Adsorption–desorption dynamics of a lattice gas with excluded distances

Each site of an infinite chain is empty (0) or holds a particle (1). There may be no pair of particles at distance 3. A configuration's weight has a factor 2 for each particle and 1/2 for each pair of particles at distance 2. A particle leaves at rate 1, and an empty site fills at the rate new weight/old weight. Bound the generator's gap Δ in equilibrium.

All bounds are rounded outwards (lower ones down, upper ones up). The percentage width comes from the printed bounds, as does the percentage after “at least”, which is rounded down.

Minus the generator is H = Σhᵢ, where hᵢ flips site i (the dot), and is a projector times the sum g of its two rates:
context | 0 → 1 | 1 → 0 | g
000·000 000·100 001·000 001·100 | 2 | 1 | 3
000·010 000·110 010·000 011·000 | 1 | 1 | 2
010·010 | 1/2 | 1 | 3/2
Elsewhere its value is forced.
The moves connect all fillings of 4 or more sites, so only constants are invariant.

Path coupling gives Δ ≥ κ if a one-site difference between two copies always heals faster, by κ, than it spreads. It spreads to a neighbour at the difference of that neighbour's two flip rates. The worst contexts, one for each net rate:
context | healing rate | spreading rates at offsets −3,−2,−1,1,2,3 | net
000000·000101 | 3 | 2, 1, 0, 0, 1/2, 0 | −1/2
000000·000001 | 3 | 2, 1, 0, 0, 1, 0 | −1
001000·000100 | 3 | 2, 1/2, 0, 0, 1/2, 2 | −2
000000·000100 | 3 | 2, 1, 0, 0, 1/2, 2 | −5/2
000000·000000 | 3 | 2, 1, 0, 0, 1, 2 | −3
So it fails.

On 2 free sites (in parentheses) between fixed ones, the nonzero blocks of H are
000(00,01,10,11)000: [[4,−2,−2,0], [−1,3,0,−2], [−1,0,3,−2], [0,−1,−1,2]], eigenvalues 0, 3 (×2), 6
000(00,10)001 (and 3 more with this spectrum): [[2,−2], [−1,1]], eigenvalues 0, 3
000(00,01)010 (and 9 more with this spectrum): [[1,−1], [−1,1]], eigenvalues 0, 2
000(00,01,10,11)100 (and 1 more with this spectrum): [[3,−2,−1,0], [−1,2,0,−1], [−1,0,3,−2], [0,−1,−1,2]], eigenvalues 0, 2, 3, 5
001(00,01)010 (and 3 more with this spectrum): [[1,−1], [−2,2]]/2, eigenvalues 0, 3/2

On 3 free sites, the slowest blocks of H are
000(000,001,010,011,100,101,110,111)000: [[6,−2,−2,0,−2,0,0,0], [−1,4,0,−2,0,−1,0,0], [−1,0,5,−2,0,0,−2,0], [0,−1,−1,3,0,0,0,−1], [−1,0,0,0,4,−1,−2,0], [0,−1,0,0,−1,4,0,−2], [0,0,−1,0,−1,0,3,−1], [0,0,0,−1,0,−1,−1,3]], characteristic polynomial x(x − 2)(x − 3)(x − 5)(x² − 8x + 14)(x² − 14x + 47), eigenvalues 0, 2, 4 − √2, 3, 5, …
000(000,001,100,101)010 (and 1 more with this spectrum): [[6,−2,−4,0], [−2,4,0,−2], [−2,0,3,−1], [0,−2,−2,4]]/2, characteristic polynomial x(2x − 5)(x² − 6x + 7), eigenvalues 0, 3 − √2, 5/2, 3 + √2
000(000,001,010,011)100 (and 3 more with this spectrum): [[3,−2,−1,0], [−1,2,0,−1], [−1,0,3,−2], [0,−1,−1,2]], eigenvalues 0, 2, 3, 5
001(000,010)100 (and 3 more with this spectrum): [[1,−1], [−2,2]]/2, eigenvalues 0, 3/2
010(000,001,100,101)010: [[4,−2,−2,0], [−2,3,0,−1], [−2,0,3,−1], [0,−2,−2,4]]/2, eigenvalues 0, 3/2, 2, 7/2

The transfer matrix on 000, 001, 010, 011, 100, 101, 110, 111 is [[1,2,0,0,0,0,0,0], [0,0,1,2,0,0,0,0], [0,0,0,0,1,1,0,0], [0,0,0,0,0,0,1,1], [1,0,0,0,0,0,0,0], [0,0,1,0,0,0,0,0], [0,0,0,0,1,0,0,0], [0,0,0,0,0,0,1,0]]. From x⁸ − x⁷ − x⁶ + x⁵ − 2x⁴ − 4x³ − 4x² + 4x + 4 = 0 its top eigenvalue is 1.890, with left vector (1, 1.058, 0.7773, 1.119, 0.8903, 0.4112, 0.9055, 0.5922) and right (1, 0.4451, 0.3886, 0.2264, 0.5290, 0.2056, 0.2799, 0.1481). Unrounded, these give P(0000) = 0.181, P(0001) = 0.161, P(0010) = 0.074, P(0011) = 0.087, P(0100) = 0.074, P(0101) = 0.029, P(0110) = 0.057, P(0111) = 0.030, P(1000) = 0.161, P(1010) = 0.029, P(1100) = 0.087, P(1110) = 0.030.

Upper bounds. A test function Σₓe^(ikx)uₓ gives Δ ≤ f/S, its Dirichlet form over its variance, per site. Below, [w] is 1 where the string w occurs and 0 elsewhere. For u = [0] at k = π/3, f sums probability × rate × |change|² over one direction of each move that contributes: (1→0) 0.307 × 1 × 1. S is the Fourier sum of the covariances at all distances, and both come from unrounded values. The best few distinct bounds from each length of string, with k the best multiple of π/2 or π/3 for each u:
u | mean | covariance at distance 0, 1, … | k | S | f | Δ ≤
[0] | 0.693 | 0.213, 0.0226, −0.0352 | π/3 | 0.687 | 0.307 | 0.447
[00] | 0.503 | 0.250, 0.0889, −0.0722 | π/3 | 0.9687 | 0.4834 | 0.500
[01] | 0.190 | 0.154, −0.0361, −0.00719 | π/3 | 0.2634 | 0.2200 | 0.836
[000] | 0.342 | 0.225, 0.0639, −0.0213 | π/3 | 0.6884 | 0.5208 | 0.757
[001] | 0.161 | 0.135, −0.0260, −0.0260 | π/3 | 0.2643 | 0.2109 | 0.798
[0001] | 0.161 | 0.135, −0.0260, −0.0260, −0.0260 | π/3 | 0.2643 | 0.2109 | 0.798
Optimizing u on 4, 5, 6, 7, 9 sites (4, 6, 9, 18, 50 parameters, 0.07 s) gives Δ ≤ 0.416, 0.416, 0.405, 0.375, 0.375 at k = 17π/48.

Lower bounds. Let εₘ be the least nonzero level of m consecutive terms with the worst fixed boundary. Terms more than 3 apart commute, so their products are ≥ 0, and ‖h‖ ≤ 3. Squaring the block and adding its translates, as Knabe did, then gives Δ ≥ (mεₘ − 3² × 3)/(m − 3), which no length below makes positive. More flexibly, a semidefinite program makes Σᵢⱼhᵢhⱼ/(m − |i − j|) − γΣhᵢ/m + Y⊗1 − 1⊗Y ≥ 0 on the block, where Y acts on the excited states of m − 1 terms, within each class of strings that they connect. Over all translates Y cancels and only distant products are missing, so H² ≥ γH and Δ ≥ γ.
m | largest matrix | εₘ ≥ | that boundary | unknowns in Y | γ | seconds
4 | 12 | 0.9569 | 000…000 | 109 | fails (≈ −0.69) | 0.07
5 | 18 | 0.8880 | 000…000 | 341 | fails (≈ −0.66) | 0.1
6 | 27 | 0.7756 | 000…000 | 974 | fails (≈ −0.48) | 0.4
7 | 45 | 0.7068 | 000…000 | 2660 | 0.225 | 5
8 | 75 | 0.6729 | 001…100 | 7198 | 0.237 | 54
9 | 125 | 0.6111 | 010…010 | – | not run | 0.1

What mattered at m = 7. Each version of that inequality is limited by a worst block state (uncertified), whose products at distance 0, 1, … add up to about the best γ, in units of its energy. With Y = 0 it has 22, 3, 1, 48, 1, 3, 22% of its energy on successive terms (averaged over degenerate states), whereas Y forces equal shares.
version | % of its energy in the leading contexts | products by distance | γ
Y = 0 | 000·100: 33, 001·000: 33, 000·000: 15, 001·100: 6, the rest: 13 | 2.861, 0.023, −0.109, −3.240, 0.001, ≈0, ≈0 | none
no products beyond distance 3 | 000·000: 21, 000·100: 13, 001·000: 13, 000·010: 11, the rest: 42 | 2.479, 0.036, −0.286, −2.716 | none
full | 000·000: 20, 000·100: 14, 001·000: 14, 000·010: 11, the rest: 41 | 2.496, 0.037, −0.307, −2.116, 0.002, 0.025, 0.090 | 0.225

So 0.237 ≤ Δ ≤ 0.375, a width of 37% of the upper bound. The level ε₉ exceeds Δ by at least 62%.